Where are the electrons of Pa⁶⁺?

The protactinium ion Pa⁶⁺ has 85 electrons and a fixed nucleus, with H = Σᵢ(−½∇ᵢ² − 91/rᵢ) + W (continuum, nonrelativistic, atomic units), where W sums 1/rᵢⱼ over 3570 pairs. Let n count the electrons within R of the nucleus. Bound ⟨n⟩ in an exact ground state, of energy E, for R = 0.022, 0.075, 0.2, 0.57 and 2.3 bohr.

Bounds are rounded outwards (lower ones down, upper ones up). The gap and percentages come from the printed numbers.

The Hartree–Fock determinant [Xe] 4f¹⁴ 5d¹⁰ 6s² 6p⁵ ²P° gives E ≤ −25000. So for any number t, a lower bound L on H + tn gives, in the ground state, t⟨n⟩ ≥ L − E ≥ L + 25000. Smearing the 85 electrons to Gaussians of width s lowers their repulsion, and their difference from a screening charge (charges q shaped like exp(−r²/a²)) has a positive Coulomb energy. Dropping that square gives Onsager's inequality W ≥ Σᵢu(rᵢ) − D, with u(r) = maxₛ[Σq erf(r/√(a² + s²))/r − 1/(√(2π)s)] and D = ΣΣqq′/√(π(a² + a′²)). That leaves independent electrons, whose lowest levels we add up. At t = 0, (q, a) = (3.7, 0.023), (15.4, 0.086), (37.4, 0.27), (27.4, 0.82) gives D ≤ 9417.94 (the unrounded sum of self-energies near 237, 1100, 2067, 365 and cross terms near 722, 576, 139, 2294, 577, 1339). At a few radii, with one term for each Gaussian and the smeared electron's self-energy last, adding the terms as rounded:

r | best s | u(r) | screened charge 91 − ru
0.01 | 0.012 | 153 + 199 + 156 + 38 − 33 = 513 | 85.9
0.03 | 0.017 | 106 + 191 + 155 + 38 − 23 = 467 | 77.0
0.1 | 0.036 | 37.0 + 134.1 + 148.2 + 37.5 − 11.1 = 345.7 | 56.4
0.3 | 0.084 | 12.3 + 51.3 + 108.0 + 35.9 − 4.7 = 202.8 | 30.2
1 | 0.31 | 3.70 + 15.40 + 37.38 + 24.48 − 1.29 = 79.67 | 11.3
3 | 1.2 | 1.23 + 5.13 + 12.46 + 9.10 − 0.33 = 27.59 | 8.2

Lower bounds on the filled levels of −½∇² − 91/r + u are 1s² −3642.61, 2s² −638.07, 2p⁶ −619.10, 3s² −164.42, 3p⁶ −154.72, 3d¹⁰ −136.09, 4s² −44.33, 4p⁶ −39.78, 4d¹⁰ −31.18, 4f¹⁴ −19.25, 5s² −12.39, 5p⁶ −10.58, 5d¹⁰ −7.37, 6s² −4.29, 6p⁵ −3.71, so E ≥ −15991.75 − 9417.94 ≥ −25410. That gap, 410 or 1.6% of the upper bound's size, gets divided by t, so t can't be small, while a large t distorts the atom.

The term tn is a barrier of radius R for t > 0, which bounds the count from below, and a well for t < 0, which bounds it from above. The screening is refitted each time. The table has the best t tried from a round series, and, if that gives information, a smaller and a larger one.

R | t | L | count
0.022 | 1000 | −23522 | ≥ 1.4
0.022 | 2000 | −21868 | ≥ 1.5
0.022 | 5000 | −18748 | ≥ 1.2
0.022 | −700 | −26878 | ≤ 2.7
0.022 | −1500 | −28728 | ≤ 2.5
0.022 | −3000 | −32873 | ≤ 2.7
0.075 | 150 | −23965 | ≥ 6.9
0.075 | 300 | −22647 | ≥ 7.8
0.075 | 700 | −19887 | ≥ 7.3
0.075 | −150 | −26992 | ≤ 13.3
0.075 | −300 | −28733 | ≤ 12.5
0.075 | −700 | −34294 | ≤ 13.3
0.2 | 70 | −23517 | ≥ 21.1
0.2 | 150 | −21625 | ≥ 22.5
0.2 | 300 | −19226 | ≥ 19.2
0.2 | −50 | −26899 | ≤ 38.0
0.2 | −100 | −28546 | ≤ 35.5
0.2 | −200 | −32344 | ≤ 36.8
0.57 | 20 | −24235 | ≥ 38.2
0.57 | 50 | −22728 | ≥ 45.4
0.57 | 100 | −20936 | ≥ 40.6
0.57 | −20 | −26664 | ≤ 83.2
0.57 | −50 | −28787 | ≤ 75.8
0.57 | −100 | −32821 | ≤ 78.3
2.3 | 20 | −23923 | ≥ 53.8
2.3 | 50 | −22136 | ≥ 57.2
2.3 | 100 | −19850 | ≥ 51.5
2.3 | −700 | −84908 | ≤ 85.6 (no information)

For the barrier of height 2000 and radius 0.022, (q, a) = (3.4, 0.027), (14.9, 0.088), (36, 0.26), (29.9, 0.78) gives D ≤ 9242.20 and, per electron, the lower bounds 1s² −2315.41, 2p⁶ −565.08, 2s² −524.00, 3p⁶ −141.05, 3s² −139.51, 3d¹⁰ −138.36, 4s² −37.59, 4p⁶ −35.96, 4d¹⁰ −31.46, 4f¹⁴ −19.39, 5s² −10.21, 5p⁶ −9.21, 5d¹⁰ −7.02, 6s² −3.66, 6p⁵ −3.29, so H + tn ≥ −12624.87 − 9242.20 ≥ −21868. Hence ⟨n⟩ ≥ (−21868 + 25000)/2000 ≥ 1.5.

For the well of depth 1500 and radius 0.022, (q, a) = (4.5, 0.022), (15.2, 0.086), (36.9, 0.27), (27.4, 0.81) gives D ≤ 9700.02 and, per electron, the lower bounds 1s² −4807.70, 2p⁶ −701.91, 2s² −690.68, 3s² −174.58, 3p⁶ −173.04, 3d¹⁰ −132.62, 4s² −46.63, 4p⁶ −44.20, 4d¹⁰ −30.01, 4f¹⁴ −18.19, 5s² −12.81, 5p⁶ −11.51, 5d¹⁰ −6.97, 6s² −4.33, 6p⁵ −3.85, so H + tn ≥ −19027.33 − 9700.02 ≥ −28728. Hence ⟨n⟩ ≤ (−28728 + 25000)/(−1500) ≤ 2.5.

Taking the best rows, and that the count lies between 0 and 85:

R | subshells with ⟨r⟩ < R | determinant's count | certified count | enclosed charge 91 − ⟨n⟩
0.022 | 1s | 2.0 | 1.5 to 2.5 | 88.5 to 89.5
0.075 | 1s 2s 2p | 10.0 | 7.8 to 12.5 | 78.5 to 83.2
0.2 | 1s 2s 2p 3s 3p 3d | 28.1 | 22.5 to 35.5 | 55.5 to 68.5
0.57 | 1s 2s 2p 3s 3p 3d 4s 4p 4d 4f | 60.1 | 45.4 to 75.8 | 15.2 to 45.6
2.3 | 1s 2s 2p 3s 3p 3d 4s 4p 4d 4f 5s 5p 5d 6s 6p | 84.1 | 57.2 to 85.0 | 6.0 to 33.8

The intervals span 50%, 47%, 46%, 51% and 33% of the determinant's counts. On average at most 27.8 electrons lie beyond 2.3 bohr.